BC₂¹⁶⁺ as an isosceles triangle with an apex of 90°: a two-sided bound from Temple's inequality, with the next level bounded by Sturmians

An electron moves around these fixed nuclei, with positions (x, y, z) in bohr:
  1: charge 5 at (−0.219, 0, 0)
  2: charge 6 at (0.064, 0.283, 0)
  3: charge 6 at (0.064, −0.283, 0)
E is the ground-state energy. In atomic units, without the constant repulsion between the nuclei, H = −∇²/2 + V, where V is the sum over the nuclei of −(charge)/(distance from the nucleus). Write Δ for ∇².
A variational calculation with many Gaussians gives E ≈ −47.070 (computed). It guides the search, but the proof does not rely on it. The task is to bound E from both sides, without a basis set. Proved bounds are rounded outwards at each step, and the window comes from the printed bounds.

Let E₁ be the next level among states that are even in y and z, as the lowest one is. On these states (H − E)(H − E₁) ≥ 0, as no level lies between. For a trial state with mean ⟨H⟩ < E₁ and variance σ² = ⟨H²⟩ − ⟨H⟩², that gives
  ⟨H⟩ − σ²/(E₁ − ⟨H⟩) ≤ E ≤ ⟨H⟩ (Temple's inequality).
E₁ may be replaced by a proved lower bound that is still above ⟨H⟩, but not by a variational estimate, which is too high. So first bound E₁ from below.

Let T = (k² − ∇²)/2. By the Birman–Schwinger principle, H has as many levels below −k²/2 as −kT⁻¹V has eigenvalues above k. For one nucleus of charge Z, that operator's eigenvalues are Z/n, and its eigenfunctions are the Sturmians of shell n, which are hydrogen-like orbitals that all have the exponent k. Keep the shells n ≤ N on each nucleus, and raise its other eigenvalues to Z/(N + 1). In the inner product ⟨f|T|g⟩, that gives
  −kT⁻¹V ≤ C + F,
where the number C is the sum of Z/(N + 1) over the nuclei, and F is the sum of Z(1/n − 1/(N + 1)) times the projection on each shell that is kept. F has finite rank, so its eigenvalues are those of a small matrix of the Sturmians' overlaps. These are polynomials times exponentials, such as (1 + kR) exp(−kR) for two 1s Sturmians a distance R apart. If C plus F's second largest eigenvalue on these states is at most k, then E₁ ≥ −k²/2. Each step tries one more shell on each group of nuclei, up to N = 3, and keeps the best if it gains enough. Here are the smallest such k, rounded up, as shells are added, where N is listed for the groups of nuclei {1} and {2, 3}:
  N | size of the matrix | C | k | F's two largest eigenvalues | −k²/2, rounded down
  1, 1 | 2 | 8.500 | 10.9 | 3.152, 2.393 | −59.5
  2, 1 | 4 | 7.667 | 10.6 | 3.590, 2.910 | −56.2
  1, 2 | 5 | 6.500 | 9.19 | 4.385, 2.684 | −42.3 (kept)
  2, 2 | 7 | 5.667 | 8.91 | 4.889, 3.241 | −39.7
  1, 3 | 11 | 5.500 | 8.71 | 5.228, 3.210 | −38.0 (kept)
  2, 3 | 13 | 4.667 | 8.34 | 5.919, 3.667 | −34.8 (kept)
  3, 3 | 17 | 4.250 | 8.22 | 6.345, 3.961 | −33.8 (kept)
At k = 8.22, the condition was verified in interval arithmetic, which proves E₁ ≥ −33.8.

Terms that are alike share a coefficient, and are written as sums:
  Σ is over all the nuclei
  Σ_B is over nuclei 2 and 3
  Σ_K is over the pairs (1, 2) and (1, 3), 0.40 apart
  Σ_L is over the pair (2, 3), 0.57 apart
  Σ_T is over the triple (1, 2, 3)
Inside a sum, a, b and d are the electron's distances from the first, second and third nucleus. So |∇a| = 1 and Δa = 2/a, and c = ∇a·∇b is the cosine of the angle between the directions to the two nuclei. Also r² = x² + y² + z².

Now take ψ = P, with P a combination of Slater-like functions, so that Hψ = VP − ΔP/2. The variance is the mean square of Hψ/ψ − ⟨H⟩, the deviation of the local energy. The tables of regions show where that is large, but do not steer the search. Each round scans a fixed list of functions, with exponents and constants sized from the variational calculation, skipping any that are nearly combinations of those in use. Of the candidates that do not raise ⟨H⟩ too far, it keeps the one that gives the least σ². The others shown are sampled afterwards, favouring a low σ² or ⟨H⟩ but leaving out near-ties with the one kept. These rounds are only computed, and the last state is then treated rigorously.

Using the computed E, draw an exponent at random near 0.9√(−2E), and round it. Start with equal orbitals on all the nuclei, P = Σ(exp(−8.7a)).
Then ⟨H⟩ ≈ −44.3 and σ² ≈ 470. Temple's correction is about 470/11 ≈ 43.

Round 1. The variance comes from these regions:
  region | probability | share of σ² | mean deviation there
  within 0.1 of nucleus 1 | 7% | 40% | 29
  within 0.1 of nucleus 2 or 3 | 14% | 43% | 23
  in between | 78% | 17% | −7
  over 0.5 from every nucleus | 1% | under 0.5% | −3.7
Some of the candidates have these Laplacians:
  f = Σ_K(exp(−4.35a − 4.35b)), Δf = Σ_K((−8.7/a − 8.7/b + 37.845(1 + c)) exp(−4.35a − 4.35b)).
With the coefficients that minimize σ² for each of the 89 candidates, the results include:
  function | its coefficient | ⟨H⟩ | σ²
  Σ_T((a + b + d) exp(−2.9a − 2.9b − 2.9d)) | 8.8 | −46.63 | 19.2
  Σ_K(exp(−4.35a − 4.35b)) | 6.8 | −46.67 | 16.7
  Σ_T(exp(−2.9a − 2.9b − 2.9d)) | 11 | −46.90 | 9.45
  z² exp(−8.7√(0.05 + r²))/(0.05 + r²) | 3.0 | −44.91 | 432
Keep Σ_T(exp(−2.9a − 2.9b − 2.9d)). Rounded, P = Σ(exp(−8.7a)) + 11 Σ_T(exp(−2.9a − 2.9b − 2.9d)).
Then ⟨H⟩ ≈ −46.90 and σ² ≈ 9.5. Temple's correction is about 9.5/13 ≈ 0.73.

Round 2. The variance comes from these regions:
  region | probability | share of σ² | mean deviation there
  within 0.1 of nucleus 1 | 6% | 22% | 3
  within 0.1 of nucleus 2 or 3 | 6% | 11% | −3.2
  in between | 87% | 67% | within ±0.05
  over 0.5 from every nucleus | 1% | under 0.5% | 0.7
Some of the candidates have these Laplacians:
  f = y² exp(−8.7√(0.2 + r²))/(0.2 + r²), Δf = (2/(0.2 + r²) − 60.9y²/((0.2 + r²)√(0.2 + r²)) − 14y²/(0.2 + r²)² + 75.69r²y²/(0.2 + r²)² + 43.5r²y²/((0.2 + r²)²√(0.2 + r²)) + 8r²y²/(0.2 + r²)³) exp(−8.7√(0.2 + r²)).
  f = Σ_K(ab exp(−7.5a − 7.5b)), Δf = Σ_K((2a/b + 2b/a − 15a(2 + c) − 15b(2 + c) + 2c + 112.5ab(1 + c)) exp(−7.5a − 7.5b)).
  f = Σ_L((a − b)² exp(−4.35a − 4.35b)), Δf = Σ_L((4(a − b)/a − 8.7(a − b)²/a − 4(a − b)/b − 8.7(a − b)²/b + 4(1 − c) + 37.845(1 + c)(a − b)²) exp(−4.35a − 4.35b)).
  f = Σ_L((a + b) exp(−4.35a − 4.35b)), Δf = Σ_L((2/a − 8.7(a + b)/a + 2/b − 8.7(a + b)/b − 17.4(1 + c) + 37.845(1 + c)(a + b)) exp(−4.35a − 4.35b)).
  f = Σ_K(exp(−15a − 15b)), Δf = Σ_K((−30/a − 30/b + 450 + 450c) exp(−15a − 15b)).
  f = Σ_L((a − b) exp(−8.7a) + (b − a) exp(−8.7b)), Δf = Σ_L((2/a − 17.4(a − b)/a − 2/b + 17.4(c − 1) + 75.69(a − b)) exp(−8.7a) + (−2/a + 2/b − 17.4(b − a)/b + 17.4(c − 1) + 75.69(b − a)) exp(−8.7b)).
With the coefficients that minimize σ² for each of the 88 candidates, the results include:
  function | its coefficient | ⟨H⟩ | σ²
  y² exp(−8.7√(0.2 + r²))/(0.2 + r²) | 29 | −47.013 | 6.19
  Σ_K(ab exp(−7.5a − 7.5b)) | 53 | −47.004 | 3.88
  Σ_L((a − b)² exp(−4.35a − 4.35b)) | 20 | −47.001 | 4.88
  Σ_L((a + b) exp(−4.35a − 4.35b)) | 3.4 | −46.943 | 7.37
  Σ_K(exp(−15a − 15b)) | −14 | −46.932 | 7.90
  Σ_L((a − b) exp(−8.7a) + (b − a) exp(−8.7b)) | −0.21 | −46.916 | 8.93
Keep Σ_K(ab exp(−7.5a − 7.5b)). Rounded, P = Σ(exp(−8.7a)) + 6 Σ_T(exp(−2.9a − 2.9b − 2.9d)) + 50 Σ_K(ab exp(−7.5a − 7.5b)).
Then ⟨H⟩ ≈ −47.00 and σ² ≈ 3.9. Temple's correction is about 3.9/13 ≈ 0.30.

Round 3. The variance comes from these regions:
  region | probability | share of σ² | mean deviation there
  within 0.1 of nucleus 1 | 6% | 10% | 1.5
  within 0.1 of nucleus 2 or 3 | 7% | 27% | −1.2
  in between | 86% | 63% | within ±0.05
  over 0.5 from every nucleus | 1% | under 0.5% | −1.1
Some of the candidates have these Laplacians:
  f = Σ_K((a − b) exp(−8.7a)), Δf = Σ_K((2/a − 17.4(a − b)/a − 2/b + 17.4(c − 1) + 75.69(a − b)) exp(−8.7a)).
  f = Σ_K(exp(−1.74a − 6.96b)), Δf = Σ_K((−3.48/a − 13.92/b + 3.0276(17 + 8c)) exp(−1.74a − 6.96b)).
  f = Σ_L(exp(−6.96a − 1.74b) + exp(−1.74a − 6.96b)), Δf = Σ_L((−13.92/a − 3.48/b + 3.0276(17 + 8c)) exp(−6.96a − 1.74b) + (−3.48/a − 13.92/b + 3.0276(17 + 8c)) exp(−1.74a − 6.96b)).
  f = exp(−15√(0.2 + r²)), Δf = (225r²/(0.2 + r²) + 15r²/((0.2 + r²)√(0.2 + r²)) − 45/√(0.2 + r²)) exp(−15√(0.2 + r²)).
With the coefficients that minimize σ² for each of the 87 candidates, the results include:
  function | its coefficient | ⟨H⟩ | σ²
  Σ_K((a − b) exp(−8.7a)) | 0.043 | −47.010 | 3.82
  Σ_K(exp(−1.74a − 6.96b)) | 0.56 | −47.042 | 2.60
  Σ_L(exp(−6.96a − 1.74b) + exp(−1.74a − 6.96b)) | 0.57 | −47.038 | 2.94
  exp(−15√(0.2 + r²)) | −200 | −47.012 | 2.08
Keep exp(−15√(0.2 + r²)). Rounded, P = Σ(exp(−8.7a)) + 9 Σ_T(exp(−2.9a − 2.9b − 2.9d)) + 50 Σ_K(ab exp(−7.5a − 7.5b)) − 200 exp(−15√(0.2 + r²)).
Then ⟨H⟩ ≈ −47.01 and σ² ≈ 2.1. Temple's correction is about 2.1/13 ≈ 0.16.

Round 4. The variance comes from these regions:
  region | probability | share of σ² | mean deviation there
  within 0.1 of nucleus 1 | 6% | 15% | 2.1
  within 0.1 of nucleus 2 or 3 | 7% | 20% | −1.4
  in between | 86% | 64% | within ±0.05
  over 0.5 from every nucleus | 1% | 1% | 0.8
Some of the candidates have these Laplacians:
  f = Σ_L(exp(−4.35a − 4.35b)), Δf = Σ_L((−8.7/a − 8.7/b + 37.845(1 + c)) exp(−4.35a − 4.35b)).
  f = x exp(−15√(0.05 + r²)), Δf = (225r²x/(0.05 + r²) + 15r²x/((0.05 + r²)√(0.05 + r²)) − 75x/√(0.05 + r²)) exp(−15√(0.05 + r²)).
  f = Σ_K(b² exp(−8.7a)), Δf = Σ_K((6 − 17.4b²/a + 75.69b² − 34.8bc) exp(−8.7a)).
  f = Σ_K((a + b) exp(−4.35a − 4.35b)), Δf = Σ_K((2/a − 8.7(a + b)/a + 2/b − 8.7(a + b)/b − 17.4(1 + c) + 37.845(1 + c)(a + b)) exp(−4.35a − 4.35b)).
  f = Σ_K((a + b)² exp(−4.35a − 4.35b)), Δf = Σ_K((4(a + b)/a − 8.7(a + b)²/a + 4(a + b)/b − 8.7(a + b)²/b + 4(1 + c) − 34.8(1 + c)(a + b) + 37.845(1 + c)(a + b)²) exp(−4.35a − 4.35b)).
With the coefficients that minimize σ² for each of the 86 candidates, the results include:
  function | its coefficient | ⟨H⟩ | σ²
  Σ_L(exp(−6.96a − 1.74b) + exp(−1.74a − 6.96b)) | 0.71 | −47.061 | 0.940
  Σ_L(exp(−4.35a − 4.35b)) | 2.0 | −47.058 | 0.897
  x exp(−15√(0.05 + r²)) | 14 | −47.033 | 1.38
  Σ_K(b² exp(−8.7a)) | −0.12 | −47.020 | 2.02
  Σ_K((a + b) exp(−4.35a − 4.35b)) | 0.37 | −47.012 | 1.98
  Σ_K((a + b)² exp(−4.35a − 4.35b)) | 0.26 | −47.015 | 1.98
  y² exp(−8.7√(0.05 + r²))/(0.05 + r²) | 0.29 | −47.017 | 2.05
Keep Σ_L(exp(−4.35a − 4.35b)). Rounded, P = Σ(exp(−8.7a)) + 8 Σ_T(exp(−2.9a − 2.9b − 2.9d)) + 52 Σ_K(ab exp(−7.5a − 7.5b)) − 240 exp(−15√(0.2 + r²)) + 2 Σ_L(exp(−4.35a − 4.35b)).
Then ⟨H⟩ ≈ −47.058 and σ² ≈ 0.90. Temple's correction is about 0.90/13 ≈ 0.069.

Round 5. The variance comes from these regions:
  region | probability | share of σ² | mean deviation there
  within 0.1 of nucleus 1 | 5% | 15% | 0.7
  within 0.1 of nucleus 2 or 3 | 8% | 31% | −0.8
  in between | 86% | 51% | within ±0.05
  over 0.5 from every nucleus | 1% | 3% | 1.4
Some of the candidates have these Laplacians:
  f = Σ_K(exp(−8.7b)/(0.2 + a)), Δf = Σ_K((−17.4/(b(0.2 + a)) + 75.69/(0.2 + a) − 2/(a(0.2 + a)²) + 17.4c/(0.2 + a)² + 2/(0.2 + a)³) exp(−8.7b)).
  f = Σ_K((a² − b²) exp(−15a)), Δf = Σ_K((−90a + 30b²/a + 225a² − 225b² + 60bc) exp(−15a)).
  f = Σ_L(b² exp(−8.7a) + a² exp(−8.7b)), Δf = Σ_L((6 − 17.4b²/a + 75.69b² − 34.8bc) exp(−8.7a) + (6 − 17.4a²/b + 75.69a² − 34.8ac) exp(−8.7b)).
With the coefficients that minimize σ² for each of the 85 candidates, the results include:
  function | its coefficient | ⟨H⟩ | σ²
  Σ_K(exp(−4.35a − 4.35b)) | 0.88 | −47.062 | 0.724
  Σ_K(exp(−8.7b)/(0.2 + a)) | 0.036 | −47.061 | 0.797
  Σ_K((a² − b²) exp(−15a)) | 0.077 | −47.059 | 0.845
  Σ_K(exp(−1.74a − 6.96b)) | 0.30 | −47.065 | 0.623
  z² exp(−8.7√(0.05 + r²))/(0.05 + r²) | 0.19 | −47.058 | 0.865
  Σ_L(b² exp(−8.7a) + a² exp(−8.7b)) | 0.19 | −47.061 | 0.789
Keep Σ_K(exp(−1.74a − 6.96b)). Rounded, P = Σ(exp(−8.7a)) + 8.7 Σ_T(exp(−2.9a − 2.9b − 2.9d)) + 48 Σ_K(ab exp(−7.5a − 7.5b)) − 230 exp(−15√(0.2 + r²)) + 1.7 Σ_L(exp(−4.35a − 4.35b)) + 0.3 Σ_K(exp(−1.74a − 6.96b)).
Then ⟨H⟩ ≈ −47.065 and σ² ≈ 0.62. Temple's correction is about 0.62/13 ≈ 0.048.

Round 6. The variance comes from these regions:
  region | probability | share of σ² | mean deviation there
  within 0.1 of nucleus 1 | 5% | 11% | −0.3
  within 0.1 of nucleus 2 or 3 | 8% | 26% | −0.1
  in between | 86% | 59% | within ±0.05
  over 0.5 from every nucleus | 1% | 4% | 1.3
Some of the candidates have these Laplacians:
  f = Σ_B(a exp(−30a)), Δf = Σ_B((2/a − 120 + 900a) exp(−30a)).
  f = Σ_L(exp(−8.7a − 4.35b) + exp(−4.35a − 8.7b)), Δf = Σ_L((−17.4/a − 8.7/b + 18.9225(5 + 4c)) exp(−8.7a − 4.35b) + (−8.7/a − 17.4/b + 18.9225(5 + 4c)) exp(−4.35a − 8.7b)).
  f = Σ_K(exp(−8.7b)/(0.5 + a)), Δf = Σ_K((−17.4/(b(0.5 + a)) + 75.69/(0.5 + a) − 2/(a(0.5 + a)²) + 17.4c/(0.5 + a)² + 2/(0.5 + a)³) exp(−8.7b)).
With the coefficients that minimize σ² for each of the 84 candidates, the results include:
  function | its coefficient | ⟨H⟩ | σ²
  Σ_K(exp(−8.7b)/(0.2 + a)) | −0.18 | −47.0670 | 0.361
  Σ_B(a exp(−30a)) | 0.23 | −47.0652 | 0.576
  Σ_L(exp(−8.7a − 4.35b) + exp(−4.35a − 8.7b)) | −1.1 | −47.0654 | 0.407
  Σ_K(exp(−8.7b)/(0.5 + a)) | −0.24 | −47.0673 | 0.405
  y² exp(−8.7√(0.2 + r²))/(0.2 + r²) | 5.6 | −47.0666 | 0.550
Keep Σ_K(exp(−8.7b)/(0.2 + a)). Rounded, P = Σ(exp(−8.7a)) + 8.2 Σ_T(exp(−2.9a − 2.9b − 2.9d)) + 37 Σ_K(ab exp(−7.5a − 7.5b)) − 170 exp(−15√(0.2 + r²)) + Σ_L(exp(−4.35a − 4.35b)) + 1.1 Σ_K(exp(−1.74a − 6.96b)) − 0.18 Σ_K(exp(−8.7b)/(0.2 + a)).
Then ⟨H⟩ ≈ −47.067 and σ² ≈ 0.37. Temple's correction is about 0.37/13 ≈ 0.028.

Round 7. The variance comes from these regions:
  region | probability | share of σ² | mean deviation there
  within 0.1 of nucleus 1 | 5% | 22% | −0.4
  within 0.1 of nucleus 2 or 3 | 8% | 15% | −0.3
  in between | 86% | 58% | 0.04
  over 0.5 from every nucleus | 1% | 5% | 1.3
Some of the candidates have these Laplacians:
  f = x² exp(−15√(0.05 + r²)), Δf = (2 + 225r²x²/(0.05 + r²) + 15r²x²/((0.05 + r²)√(0.05 + r²)) − 105x²/√(0.05 + r²)) exp(−15√(0.05 + r²)).
  f = Σ_K(exp(−6.96a − 1.74b)), Δf = Σ_K((−13.92/a − 3.48/b + 3.0276(17 + 8c)) exp(−6.96a − 1.74b)).
With the coefficients that minimize σ² for each of the 83 candidates, the results include:
  function | its coefficient | ⟨H⟩ | σ²
  Σ_B(a exp(−30a)) | 0.078 | −47.0671 | 0.356
  Σ_K((a² − b²) exp(−15a)) | 0.17 | −47.0659 | 0.281
  x² exp(−15√(0.05 + r²)) | 39 | −47.0674 | 0.247
  Σ_K(exp(−15a − 15b)) | no gain (meaning under about 1%)
  Σ_K(exp(−6.96a − 1.74b)) | 0.23 | −47.0677 | 0.317
  Σ_K(b² exp(−8.7a)) | −0.072 | −47.0663 | 0.353
Keep x² exp(−15√(0.05 + r²)). Rounded, P = Σ(exp(−8.7a)) + 8.3 Σ_T(exp(−2.9a − 2.9b − 2.9d)) + 30 Σ_K(ab exp(−7.5a − 7.5b)) − 140 exp(−15√(0.2 + r²)) + 0.5 Σ_L(exp(−4.35a − 4.35b)) + 1.5 Σ_K(exp(−1.74a − 6.96b)) − 0.24 Σ_K(exp(−8.7b)/(0.2 + a)) + 40x² exp(−15√(0.05 + r²)).
Then ⟨H⟩ ≈ −47.067 and σ² ≈ 0.25. Temple's correction is about 0.25/13 ≈ 0.019.
One more round still finds a gain, but only seven rounds were planned, so stop here.

For the last state kept, integration with interval arithmetic on boxes, with separate bounds at the nuclei and far away, gives −47.0687 ≤ ⟨H⟩ ≤ −47.0655 and σ² ≤ 0.252. Temple's correction is at most 0.252/13.2 ≤ 0.0191, which proves −47.0878 ≤ E ≤ −47.0655, a window of 0.022.